Two electrons on a ring with a sideways force

Two electrons (ħ = m = 1) move in the continuum on a ring of circumference 4, with −2 ≤ x ≤ 2, in the potential v(x) = −2 cos(πx/2). They have the softened Coulomb repulsion w(r) = 1/√(r² + 0.25) along the chord r = (4/π)|sin(πΔx/4)|. E is the lowest singlet without flux. What does a flux Φ of half a quantum do?

Bounds, including those on w and one-electron levels, are rounded outwards (lower ones down, upper ones up). Gaps come from the printed numbers.

The lowest one-electron levels are:
Φ | orbital | free wavenumber | energy to first order in v | certified at least
0 | 1 | 0 | 0 + 0 | −0.980
0 | 2, 3 | ±(1/2)π | 1.234 + 0 ± 0 | 0.974, 1.926
0 | 4, 5 | ±π | 4.935 + 0 ± 0 | 5.031, 5.059
½ | 1, 2 | ±(1/4)π | 0.308 + 0 ± 1.000 | −0.968, 0.770
Dropping w gives E ≥ −2 × 0.980 = −1.960, and w ≥ w(4/π) ≥ 0.731 raises that to −1.229.

A preliminary trial state gives E ≤ −0.57. Bazley's inequality w ≥ P[P(w + c)⁻¹P]⁻¹P − c holds for any projection P and shift c > 0. If P keeps the orbital products with energy under the cutoff −0.57 + c, all others stay at or above −0.57, and a finite matrix gives the bound. For the orbitals (1,1) alone, ⟨w⟩ ≈ 1.427 would become 1/0.54394 − 0.5 ≈ 1.338 at c = 0.5. The cutoff −0.07 keeps one singlet and gives −0.621. The final trial state's main configurations in the first eight orbitals have these uncertified weights.
orbitals | energy | in that matrix's lowest state | in the final trial state
(1,1) | −2 × 0.980 = −1.960 | 1.0000 | 0.9884
(1,3) | −0.980 + 1.926 = 0.946 | left out | 0.0068
(2,2) | 2 × 0.974 = 1.948 | left out | 0.0038
(1,5) | −0.980 + 5.059 = 4.079 | left out | 0.0003
(3,3) | 2 × 1.926 = 3.852 | left out | 0.0002
(2,4) | 0.974 + 5.031 = 6.005 | left out | 0.0002
all others | – | under 0.0005 | 0.0003

Rayleigh–Ritz gives upper bounds, and gaps are relative to w's effect, 1.39.
c | cutoff | states | lower | upper | gap | time
0.5 | −0.07 | 1 | −0.621 | −0.531 | 6.5% | 30 ms
3 | 2.43 | 4 | −0.577 | −0.563 | 1.0% | 30 ms
10 | 9.43 | 12 | −0.5709 | −0.5694 | 0.11% | 30 ms
30 | 29.43 | 38 | −0.570558 | −0.570518 | 0.0029% | 30 ms
So −0.570558 ≤ E ≤ −0.570518. The trial state has ⟨w⟩ ≈ 1.35 and largest natural occupations 1.991, 0.008, 0.001, under 0.001.

The same method encloses the other states.
state | bound without w | main orbitals and weight | lower | upper | minus E
lowest triplet at Φ = 0 | −0.006 | (1,2), over 99% | 0.970097 | 0.970110 | [1.540615, 1.540668]
lowest singlet at Φ = ½ | −1.936 | (1,1), 99% | −0.527109 | −0.527064 | [0.043409, 0.043494]
lowest triplet at Φ = ½ | −0.198 | (1,2), over 99% | 0.7495193 | 0.7495292 | [1.3200373, 1.3200872]
The flux raises the ground state by between 0.043409 and 0.043494. The ground state is a singlet at both fluxes.

Other repulsions give:
w | ground state at Φ = 0 | at Φ = ½ | shift
0.1/√(r² + 0.25) | singlet [−1.81672, −1.81671] | singlet [−1.79073, −1.79072] | [0.02598, 0.02600]
0.25/√(r² + 0.25) | singlet [−1.60454, −1.60453] | singlet [−1.57619, −1.57618] | [0.02834, 0.02836]
0.5/√(r² + 0.25) | singlet [−1.25475, −1.25472] | singlet [−1.22201, −1.22199] | [0.03271, 0.03276]
1.5/√(r² + 0.25) | singlet [0.09130, 0.09138] | singlet [0.14845, 0.14853] | [0.05707, 0.05723]